Ground-state bootstrap of coupled anharmonic modes

On the whole of ℝ², with ħ = 1, H = 0.5p_x² + 0.125p_y² + V and
  V = 0.5x² + 0.5x⁴ + 0.5y² + 0.5y⁴ − 0.5x³y.
Bound the ground energy E₀ on both sides.

Bounds, including derived ones, are rounded outwards (lower ones down, upper ones up). Widths, growth factors and percentages come from the printed numbers, and keep two significant digits.

The ground state is invariant under (x, y) → (−x, −y). The partial derivatives of V are
  V_x = 2x³ − 1.5x²y + x
  V_y = −0.5x³ + 2y³ + y
Stationarity, ⟨[H, O]⟩ = 0, gives
  O = xp_x: ⟨p_x²⟩ = 2⟨x⁴⟩ − 1.5⟨x³y⟩ + ⟨x²⟩
  O = yp_y: ⟨p_y²⟩ = −2⟨x³y⟩ + 8⟨y⁴⟩ + 4⟨y²⟩
  O = 0.25xp_y − yp_x: −0.125⟨x⁴⟩ − 2⟨x³y⟩ + 1.5⟨x²y²⟩ + 0.5⟨xy³⟩ − 0.75⟨xy⟩ = 0
So E₀ = ⟨ε⟩, with ε = 1.5x⁴ − 1.5x³y + 1.5y⁴ + x² + y².

Every state has ⟨O†O⟩ ≥ 0, and the ground state also has ⟨O†[H, O]⟩ ≥ 0, as O cannot lower its energy. For O = ∂_x + W, with a polynomial W, these are ⟨P⟩ ≥ 0 and ⟨N⟩ ≥ 0, where
  P = xV_x + W² − W_x, N = ½V_xx − 2WV_x + 0.5W_x² + 0.125W_y², and likewise in the other variables, with their own ⟨p²⟩ from above as the first term of P.

From below:
  O = ∂_x + 1.3x − 0.1y: P₁ = 2x⁴ − 1.5x³y + 2.69x² − 0.26xy + 0.01y² − 1.3
  O = ∂_y − 0.1x + 2.3y: P₂ = −2x³y + 8y⁴ + 0.01x² − 0.46xy + 9.29y² − 2.3
  ε − 0.5P₁ − 0.125P₂ = 0.5x⁴ − 0.5x³y + 0.5y⁴ − 0.34625x² + 0.1875xy − 0.16625y² + 0.9375
This equals 0.85 + vᵀGv, where the positive pivots of G's Gaussian elimination show that it is a sum of squares:
  v = (y², xy, x², 1), G = [0.5, 0, −0.07, −0.083125; 0, 0.14, −0.25, 0.09375; −0.07, −0.25, 0.5, −0.173125; −0.083125, 0.09375, −0.173125, 0.0875], pivots ≈ 0.50, 0.14, 0.044, 0.0040
Hence E₀ ≥ 0.85.

From above:
  O = ∂_x + 2x − 0.1y: N₃ = −8x⁴ + 6.4x³y − 0.3x²y² − x² − 1.3xy + 2.50125
  O = ∂_y − 0.1x + 3.3y: N₄ = −0.1x⁴ + 3.3x³y + 0.4xy³ − 13.2y⁴ + 0.2xy − 3.6y² + 1.86625
  −ε − 0.3N₃ − 0.2N₄ = 0.92x⁴ − 1.08x³y + 0.09x²y² − 0.08xy³ + 1.14y⁴ − 0.7x² + 0.35xy − 0.28y² − 1.123625
This equals −1.33 + vᵀGv:
  v = (y², xy, x², 1), G = [1.14, −0.04, −0.2, −0.14; −0.04, 0.49, −0.54, 0.175; −0.2, −0.54, 0.92, −0.35; −0.14, 0.175, −0.35, 0.206375], pivots ≈ 1.1, 0.49, 0.27, 0.0055
Hence E₀ ≤ 1.33.

Give weight 1 to x and y and weight 2 to each momentum. Both conditions, for all O up to a total weight, and stationarity, for products of two such O, form a semidefinite program in the moments. Its least and greatest ⟨H⟩ bound E₀, and its duals are checked exactly. The width between the bounds is relative to the zero-point energy, E₀ − min V ≈ 1.00.

constraints | free moments | lower | upper | width | seconds
⟨V⟩ with position moments only | 8 | −0.0001 | none | — | 0.02
weight 2, without ⟨O†[H, O]⟩ ≥ 0 | 7 | 0.855 | none | — | 0.02
weight 2 (8 operators) | 7 | 0.855 | 1.259 | 0.40 | 0.03
weight 3 (16 operators) | 15 | 1.00069 | 1.0133 | 0.013 | 0.05
weight 4 (30 operators) | 24 | 1.0015620 | 1.00170 | 1.4×10⁻⁴ | 0.1
weight 5 (50 operators) | 39 | 1.00156511 | 1.00156522 | 1.1×10⁻⁷ | 0.5

Trial states give E₀ ≤ 1.0067 (Hartree product) and E₀ ≤ 1.00156512 (44 oscillator states a variable). The bootstrap's upper bound passes the first at weight 4.

With constraints left out at weight 4, each bound's distance from the opposite end of the best interval, [1.00156511, 1.00156512], grows by the factor in brackets:

restriction | lower | upper
momenta appear in no product | 0.9987 (×920) | 1.255 (×1900)
no O above weight 2 mixes variables | 1.00063 (×300) | 1.0046 (×22)
⟨O†O⟩ only without momenta | 0.754 (×79000) | 1.027 (×190)
⟨O†[H, O]⟩ ≥ 0 only to weight 3, stationarity kept | 1.00069 (×280) | 1.0133 (×87)
⟨O†O⟩ only to weight 3 | 1.00071 (×270) | 1.0044 (×21)

The same constraints bound other means. The further columns are uncertified.

mean of | certified at weight 4 | a loose optimum at weight 2, without ⟨O†[H, O]⟩ ≥ 0 | Hartree product state
x² | [0.31062, 0.31094] | 0.39 | 0.31
y² | [0.18010, 0.18022] | 0.22 | 0.18
xy | [0.02038, 0.02045] | 0.017 | 0 within 10⁻⁴
x⁴ | [0.27006, 0.27031] | 0.17 | 0.26
p_x² | [0.81942, 0.81966] | 0.65 | 0.83

O = 0.05x + y − 0.01xy² has zero mean, ⟨O[H, O]⟩ ≤ 0.1261 and ⟨O²⟩ ≥ 0.1826, so E₁ − E₀ ≤ 0.691 (diagonalization gives 0.688). The variance of x is at least 0.31, so the dipole sum rule makes its polarizability at least 4 × 0.31² ≥ 0.384. A Gaussian with variances 0.3 and 0.17 gives E₀ ≤ 1.0139, above the best upper bound by 1.2% of the zero-point energy.